Weighted clusters for the SU(3) Heisenberg model on the doubled CdSO₄ net, J = (1, 1, 1)

SU(3) spins, each with three colours, sit on the infinite doubled CdSO₄ net (two copies, or layers, joined site by site). Its 3D cell has four sites (A1 to A4), and A1(1,0,0) is A1 shifted by (1,0,0) cells. Each cell's ten bonds form three symmetry classes:
class 1, J₁ = 1: A1–A1(1,0,0), A2–A2(0,1,0), A3–A3(0,1,0), A4–A4(1,0,0) (in a layer, making chains)
class 2, J₂ = 1: A1–A2, A1–A2(0,0,1), A3–A4, A3–A4(0,0,−1) (in a layer, making chains)
class 3, J₃ = 1: A1–A4, A2–A3 (rungs, making dimers)
H = Σ J Pᵢⱼ counts each bond once. Pᵢⱼ swaps two sites' colours. Bound the ground-state energy per site, e.

Bounds are rounded outwards (lower ones down, upper ones up), and a tiny safety margin can shift even round values. Gaps and percentages come from the printed numbers.

Let p₁, p₂, p₃ be the means of ⟨P⟩ over each class. Then e = p₁ + p₂ + 0.5 p₃. The contents of Young diagrams with at most three rows show 2p₁ + 2p₂ + p₃ ≥ −2 on a five-arm star (A1, A2, A4, A1(1,0,0), A1(−1,0,0), A2(0,0,1)). Multiplying by 0.5 gives e ≥ −1.0000.

Any state bounds e from above. These repeat a unit along the given cell vectors, perhaps with commuting or disjoint gates on top, so that interval arithmetic can evaluate them on the infinite lattice.
optimized unit | repeated by | e ≤
eight unentangled spins | (1,1,0) (1,−1,0) (0,0,1) | 10⁻⁶
two 10-site clusters | (2,−1,0) (1,2,0) (0,0,1) | −0.3452
one 10-site and one 6-site cluster joined by four 3-site and two 2-site gates | (2,0,0) (1,0,−1) (0,2,0) | −0.4544

For Anderson's cluster bound, spread one cell's total couplings, 4 for p₁, 4 for p₂ and 2 for p₃, over the matching terms in a cluster, to make an operator W. Averaged over its symmetry copies, ⟨W⟩ = 4e in the ground state, so e ≥ λ/4 for its lowest eigenvalue λ. The weights can be tuned, and other terms added with weights that cancel over equivalent places, since neither changes that average. These are four of 28 clusters tried with tuned weights, each the best trade-off of bound and simplicity in its size range, except III, picked as a weaker contrast:
I, A1 with its five neighbours: A1, A4, A1(1,0,0), A1(−1,0,0), A2, A2(0,0,1)
II, A1 with its five neighbours and two further sites: A1, A4, A1(1,0,0), A1(−1,0,0), A2, A2(0,0,1), A1(0,0,1), A1(0,0,−1)
III, a class-3 bond with six of its eight neighbours: A1, A4, A1(−1,0,0), A4(−1,0,0), A2, A2(0,0,1), A3, A3(0,0,1)
IV, a class-1 bond with its eight neighbours and one further site: A1, A1(1,0,0), A4, A4(1,0,0), A1(−1,0,0), A2, A2(0,0,1), A1(2,0,0), A2(1,0,0), A2(1,0,1), A4(−1,0,0)

The table has certified lower bounds on e, with the number of free weights in brackets. The gap is from a row's best bound to the best trial state's energy, relative to 1.2877, that state's depth below the infinite-temperature energy 5/6.
cluster | sites | bonds by class | equal weights | tuned weights | added pair terms | added three-site terms | gap | seconds
I | 6 | 2+2+1 | −1.0001 | none free | none free | none free | 42% | <0.1
II | 8 | 2+4+1 | −1.4104 | −1.0001 (1) | −1.0001 (2) | −1.0001 (4) | 42% | 0.4
III | 8 | 2+4+4 | −1.5461 | −1.4059 (2) | none free | −1.4038 (4) | 74% | 0.4
IV | 11 | 5+4+3 | −1.3063 | −0.9926 (7) | −0.9864 (23) | not run | 41% | 15
On IV, tuned weights close 37% of the gap from −1.3063 and added pair terms 0.73%. The 6 sites of I beat the 8 of III by 0.4037.

Number the sites of I from 1 to 6. Equal weights put 2 for p₁ on 1–3, 1–4; 2 for p₂ on 1–5, 1–6; 2 for p₃ on 1–2. For the Young diagrams [3,2,1], [4,1,1], [2,2,2], [5,1], [4,2], W's lowest levels are −4.0000, −4.0000, −2.0000, −2.0000, 0.0000, and no other sector goes below the least of them. Interval Cholesky factorization proves W ≥ −4.0001, so e ≥ −1.0001.

The best lower bound is the table's entry for IV with added pair terms, whose certificate isn't printed. So −0.9864 ≤ e ≤ −0.4544, which is 0.4544 to 0.9864 below the unentangled state's 0.
uncertified mean | optimum of cluster IV | best trial state | difference × coefficient in e
p₁ | −0.2540 | −0.1476 | 0.1064
p₂ | −0.6026 | −0.2082 | 0.3944
p₃ | −0.2597 | −0.1973 | 0.0312
The last column adds up to 0.5320, which is cluster IV's gap.

Reusing cluster I, without added terms, at other values of J₃ gives these bounds, beside its uncertified means:
J₃ | e ≥ | p₁ | p₂ | p₃
0.25 | −0.9812 | −0.50 | −0.50 | 0.10
0.5 | −0.9748 | −0.49 | −0.49 | 0.00
0.75 | −0.9812 | −0.47 | −0.47 | −0.10
1.25 | −1.1251 | −0.25 | −0.25 | −1.00
1.5 | −1.2501 | −0.25 | −0.25 | −1.00
2 | −1.5001 | −0.25 | −0.25 | −1.00